29 free fermions in a floor plan of eleven rectangles

A · · · ·
B C D · ·
E F G H I
J K · · ·

The lettered columns are 2, 3, 3, 3 and 1 wide, and the rows, from the top, 1, 2, 1 and 1 high. Spinless fermions fill the lowest 29 levels λₙ of the continuum −∇² in their union, which has hard walls. Bound each level and the total energy. How sharp is Yang's inequality?

Bounds are rounded outwards (lower ones down, upper ones up). Gaps and percentages come from the printed bounds.

With area 35, the Li–Yau bound on the sum is 2π×29²/35 ≥ 150.9. Cutting the region into rectangles, and freeing each side that isn't entirely wall, lowers every level. A rectangle's levels are π² times the sum of (half-waves/length)² along x and y:

piece | size | hard on | levels/π²
ABEJ | 2×5 | left, bottom, top | (1/4)² + (1/5)² = 41/400; (1/4)² + (2/5)² = 89/400; (1/4)² + (3/5)² = 169/400; (3/4)² + (1/5)² = 241/400; (1/4)² + (4/5)² = 281/400; (3/4)² + (2/5)² = 289/400; (3/4)² + (3/5)² = 369/400; (1/4)² + 1 = 17/16; too high: (3/4)² + (4/5)² = 481/400
CFK | 3×4 | bottom, top | 0 + (1/4)² = 1/16; (1/3)² + (1/4)² = 25/144; 0 + (1/2)² = 1/4; (1/3)² + (1/2)² = 13/36; (2/3)² + (1/4)² = 73/144; 0 + (3/4)² = 9/16; (1/3)² + (3/4)² = 97/144; (2/3)² + (1/2)² = 25/36; 0 + 1 = 1; (2/3)² + (3/4)² = 145/144; 1 + (1/4)² = 17/16; (1/3)² + 1 = 10/9; too high: 1 + (1/2)² = 5/4
DG | 3×3 | bottom, top | 0 + (1/3)² = 1/9; (1/3)² + (1/3)² = 2/9; 0 + (2/3)² = 4/9; (1/3)² + (2/3)² = 5/9; (2/3)² + (1/3)² = 5/9; (2/3)² + (2/3)² = 8/9; 0 + 1 = 1; (1/3)² + 1 = 10/9; 1 + (1/3)² = 10/9; too high: (2/3)² + 1 = 13/9
HI | 4×1 | right, bottom, top | (1/8)² + 1 = 65/64; too high: (3/8)² + 1 = 73/64

Hard partitions raise every level:

piece | size | levels/π²
A | 2×1 | (1/2)² + 1 = 5/4; too high: 1 + 1 = 2
BCEFJK | 5×4 | (1/5)² + (1/4)² = 41/400; (2/5)² + (1/4)² = 89/400; (1/5)² + (1/2)² = 29/100; (2/5)² + (1/2)² = 41/100; (3/5)² + (1/4)² = 169/400; (1/5)² + (3/4)² = 241/400; (3/5)² + (1/2)² = 61/100; (4/5)² + (1/4)² = 281/400; (2/5)² + (3/4)² = 289/400; (4/5)² + (1/2)² = 89/100; (3/5)² + (3/4)² = 369/400; (1/5)² + 1 = 26/25; 1 + (1/4)² = 17/16; (2/5)² + 1 = 29/25; (4/5)² + (3/4)² = 481/400; 1 + (1/2)² = 5/4; (3/5)² + 1 = 34/25; (6/5)² + (1/4)² = 601/400; too high: 1 + (3/4)² = 25/16
DG | 3×3 | (1/3)² + (1/3)² = 2/9; (1/3)² + (2/3)² = 5/9; (2/3)² + (1/3)² = 5/9; (2/3)² + (2/3)² = 8/9; (1/3)² + 1 = 10/9; 1 + (1/3)² = 10/9; (2/3)² + 1 = 13/9; 1 + (2/3)² = 13/9; too high: (1/3)² + (4/3)² = 17/9
HI | 4×1 | (1/4)² + 1 = 17/16; (1/2)² + 1 = 5/4; too high: (3/4)² + 1 = 25/16

Crouzeix–Raviart levels μₙ on triangles of diameter at most h give 1/λₙ ≤ 1/μₙ + (0.1893h)² (Liu). This proves λ₃₂ ≥ 14.9, which lets the Lehmann–Goerisch method turn 31 piecewise polynomial Ritz functions into lower bounds. Level by level, there are four lower bounds and two upper ones:

n | ≥ cut | ≥ enclosing 12×5 box | ≥ Liu | ≥ Lehmann | ≤ Ritz | ≤ partitioned
1 | 0.61 | 0.46 | 0.87 | 0.87307 | 0.87308 | 1.02
2 | 1.01 | 0.66 | 1.46 | 1.46970 | 1.46972 | 2.20
3 | 1.09 | 1.01 | 2.11 | 2.12336 | 2.12338 | 2.20
4 | 1.71 | 1.49 | 2.63 | 2.64178 | 2.64180 | 2.87
5 | 2.19 | 1.64 | 3.26 | 3.27469 | 3.27470 | 4.05
6 | 2.19 | 1.85 | 3.47 | 3.49225 | 3.49227 | 4.17
7 | 2.46 | 2.10 | 4.52 | 4.54898 | 4.54900 | 5.49
8 | 3.56 | 2.19 | 4.67 | 4.69978 | 4.69979 | 5.49
9 | 4.16 | 2.67 | 5.12 | 5.15686 | 5.15688 | 5.95
10 | 4.38 | 2.86 | 5.74 | 5.78527 | 5.78529 | 6.03
11 | 5.00 | 3.29 | 6.09 | 6.13815 | 6.13816 | 6.94
12 | 5.48 | 3.62 | 6.25 | 6.30260 | 6.30262 | 7.14
13 | 5.48 | 3.75 | 7.03 | 7.08535 | 7.08537 | 8.78
14 | 5.55 | 3.82 | 7.56 | 7.62346 | 7.62348 | 8.79
15 | 5.94 | 4.04 | 8.13 | 8.20467 | 8.20470 | 9.11
16 | 6.64 | 4.16 | 8.44 | 8.53330 | 8.53335 | 10.27
17 | 6.85 | 4.64 | 8.93 | 9.02649 | 9.02653 | 10.49
18 | 6.93 | 4.78 | 9.85 | 9.97064 | 9.97071 | 10.49
19 | 7.13 | 4.93 | 9.98 | 10.10120 | 10.10126 | 10.97
20 | 8.77 | 5.26 | 10.31 | 10.42315 | 10.42325 | 10.97
21 | 9.10 | 5.94 | 10.47 | 10.58635 | 10.58642 | 11.45
22 | 9.86 | 5.96 | 10.51 | 10.62013 | 10.62020 | 11.87
23 | 9.86 | 6.02 | 11.00 | 11.13876 | 11.13890 | 12.34
24 | 9.93 | 6.38 | 11.22 | 11.34557 | 11.34566 | 12.34
25 | 10.02 | 6.59 | 11.58 | 11.71678 | 11.71692 | 12.34
26 | 10.48 | 6.91 | 12.22 | 12.37578 | 12.37593 | 13.43
27 | 10.48 | 6.93 | 12.60 | 12.76192 | 12.76233 | 14.26
28 | 10.96 | 7.13 | 12.70 | 12.86813 | 12.86864 | 14.26
29 | 10.96 | 7.24 | 13.45 | 13.62869 | 13.62907 | 14.83

Below, bracketing sums the cut and partitioned columns, and the finer Liu row and the last row sum theirs. The other rows are separate runs. Rows with a polynomial degree use Lehmann–Goerisch and Ritz, on meshes that are plain or graded towards the re-entrant corners. Liu's totals are compared with the last upper bound.

method | size | total ≥ | total ≤ | gap/upper | time
bracketing | 4 and 4 pieces | 178 | 251 | 29% | –
Liu, h = 0.56 | 908 edges | 194.9 | – | 13% | 0.1 s
Liu, h = 0.14 | 15008 edges | 222.1 | – | 1.1% | 3.9 s
degree 2 | 277 functions | no bound, as Ritz value 31 is 15.05 | 232.1 | – | 20 ms
degree 3 | 652 functions | 221.6 | 225.2 | 1.6% | 60 ms
degree 3, graded | 994 functions | 222.7 | 225.0 | 1.0% | 90 ms
degree 5, graded | 3816 functions | 224.5168 | 224.5195 | 0.0012% | 0.4 s

In the plane, Yang's second inequality limits each level to three times the mean of those before it. For n = 2 to 29, the Ritz values make that at most 2.62, 3.52, 4.47, 5.34, 6.23, 6.94, 7.90, 8.68, 9.43, 10.3, 11.0, 11.7, 12.4, 13.2, 13.9, 14.7, 15.4, 16.2, 17.0, 17.7, 18.3, 19.0, 19.6, 20.2, 20.8, 21.4, 22.1, 22.6. It comes closest at n = 7, where Lehmann's bound is 66% of the limit.